Quantum energy of scalar vibrations on a two-dimensional net with coordination 3, 4 and 5 at T = 1/8

The infinite net has sites A, B and C in each cell (r₁,r₂). The bonds are A–A(0,1), A–B, A–B(−1,0), A–C(0,−1), B–C, B–C(1,0) and their translates, where a bare letter means cell 0. Each site has one displacement u, with mass 4 on A and 1 on B, C. Bonds have energy ½κ(u − u′)², with κ = 1 on every bond. With ħ and Boltzmann's constant 1, bound W, the excess of the quantum over the classical mean energy per mode.

Bounds are rounded outwards (lower ones down, upper ones up), and the gaps between them come from the printed numbers.

W is the mean of g = T(y coth y − 1), y = 4√x, over the eigenvalues x = ω² of D, the matrix of force constants with each row divided by the mass of its site. As a sum of 2Tx/(x + ν²) over Matsubara frequencies ν, g(x) has derivatives of alternating sign. The absolute entries of D map the site weights (1, 4, 3) to (9/2, 24, 18), at most 6 times as much, so x ≤ 6.

Site A has two springs to mass 4 and three springs to mass 1, so Dᵢᵢ = 5/4 and (D²)ᵢᵢ = (5/4)² + 2×1/16 + 3×1/4 = 39/16.
Site B has two springs to mass 4 and two springs to mass 1, so Dᵢᵢ = 4 and (D²)ᵢᵢ = 4² + 2×1/4 + 2×1 = 37/2.
Site C has one spring to mass 4 and two springs to mass 1, so Dᵢᵢ = 3 and (D²)ᵢᵢ = 3² + 1/4 + 2×1 = 45/4.

For k = 0, 1, …, the moments mₖ = ⟨xᵏ⟩ begin 1, 11/4, 515/48, 3125/64, 184019/768, 1253281/1024, 78640493/12288. The means of (6 − x)xᵏ begin 13/4, 277/48, 995/64, 40981/768, 218871/1024, 11595739/12288.

A Gauss, Radau or Lobatto rule replaces the spectrum by a few weighted nodes with the same moments up to order K, fixing none, one or both ends of x's range as nodes. The others are the roots of a polynomial that is orthogonal under the weight which vanishes at those ends. The rule integrates a Hermite interpolant of g, whose remainder has one sign, so rules with a node at 0 give lower bounds and the others upper bounds.
K = 1: Lobatto gives (13/24) g(0) + (11/24) g(6), so W ≥ 0.504.
   Gauss gives g(11/4), so W ≤ 0.705.
K = 2: Radau gives (152/515) g(0) + (363/515) g(515/132), so W ≥ 0.608.
   Radau gives (507/659) g(277/156) + (152/659) g(6) ≈ 0.4164 + 0.2537, so W ≤ 0.671.
K = 3: Lobatto gives 0.1847 g(0) + 0.64794 g(2.6940) + 0.1674 g(6) ≈ 0 + 0.4508 + 0.1841, so W ≥ 0.634.
   Gauss, from the roots of 3648x² − 22260x + 22075, gives 0.5834 g(1.246) + 0.4166 g(4.856) ≈ 0.253 + 0.407, so W ≤ 0.660.
K = 4: Radau, from the roots of 88300x² − 622251x + 859895, gives 0.1117 g(0) + 0.5602 g(1.887) + 0.3281 g(5.160) ≈ 0 + 0.3148 + 0.3316, so W ≥ 0.646.
   Radau, from the roots of 79372x² − 385707x + 305189, gives 0.4727 g(0.9950) + 0.4140 g(3.865) + 0.1133 g(6) ≈ 0.177 + 0.355 + 0.125, so W ≤ 0.657.
K = 5: Lobatto, from the roots of 9766048x² − 59553516x + 70136861, gives 0.08579 g(0) + 0.510965 g(1.59479) + 0.3236 g(4.503) + 0.079652 g(6) ≈ 0 + 0.25879 + 0.30289 + 0.08760, so W ≥ 0.6492.
   Gauss, from the roots of 18449312x³ − 160526376x² + 365860516x − 184647489, gives 0.3240 g(0.7052) + 0.40556 g(2.6596) + 0.2704 g(5.336) ≈ 0.0959 + 0.2800 + 0.2785, so W ≤ 0.6544.

Gaps are relative to the last row's midpoint, W ≈ 0.653, and some odd K are skipped.
K | W ≥ | W ≤ | gap/W
6 | 0.6512 | 0.6537 | 0.38%
7 | 0.6519 | 0.6533 | 0.21%
8 | 0.65245 | 0.65307 | 0.095%
10 | 0.65269 | 0.65286 | 0.026%
12 | 0.652760 | 0.652807 | 0.0072%
14 | 0.652778 | 0.652791 | 0.0020%
16 | 0.6527829 | 0.6527865 | 0.00055%
18 | 0.65278445 | 0.65278540 | 0.00015%
19 | 0.65278462 | 0.65278513 | 7.8×10⁻⁵%
These rules and 20 exact moments took 0.2 s. The Wigner–Kirkwood series begins 11/6 − 206/27 + 10000/189 − 5888608/14175 ≈ −368.3, with growing terms. At K = 8, knowing only x ≤ 12 gives W ≤ 0.65317, and having no ceiling W ≤ 0.65325, which multiply the gap by 1.2 and 1.3.

The derivatives of √x and ln x alternate too, so the K = 19 rules put the zero-point energy per mode at 0.77605 ≤ ⟨ω⟩/2 ≤ 0.77650. For the classical free energy T⟨ln(ω/T)⟩ they give only the upper bound 0.3035, since the lower rule has a node at ω = 0.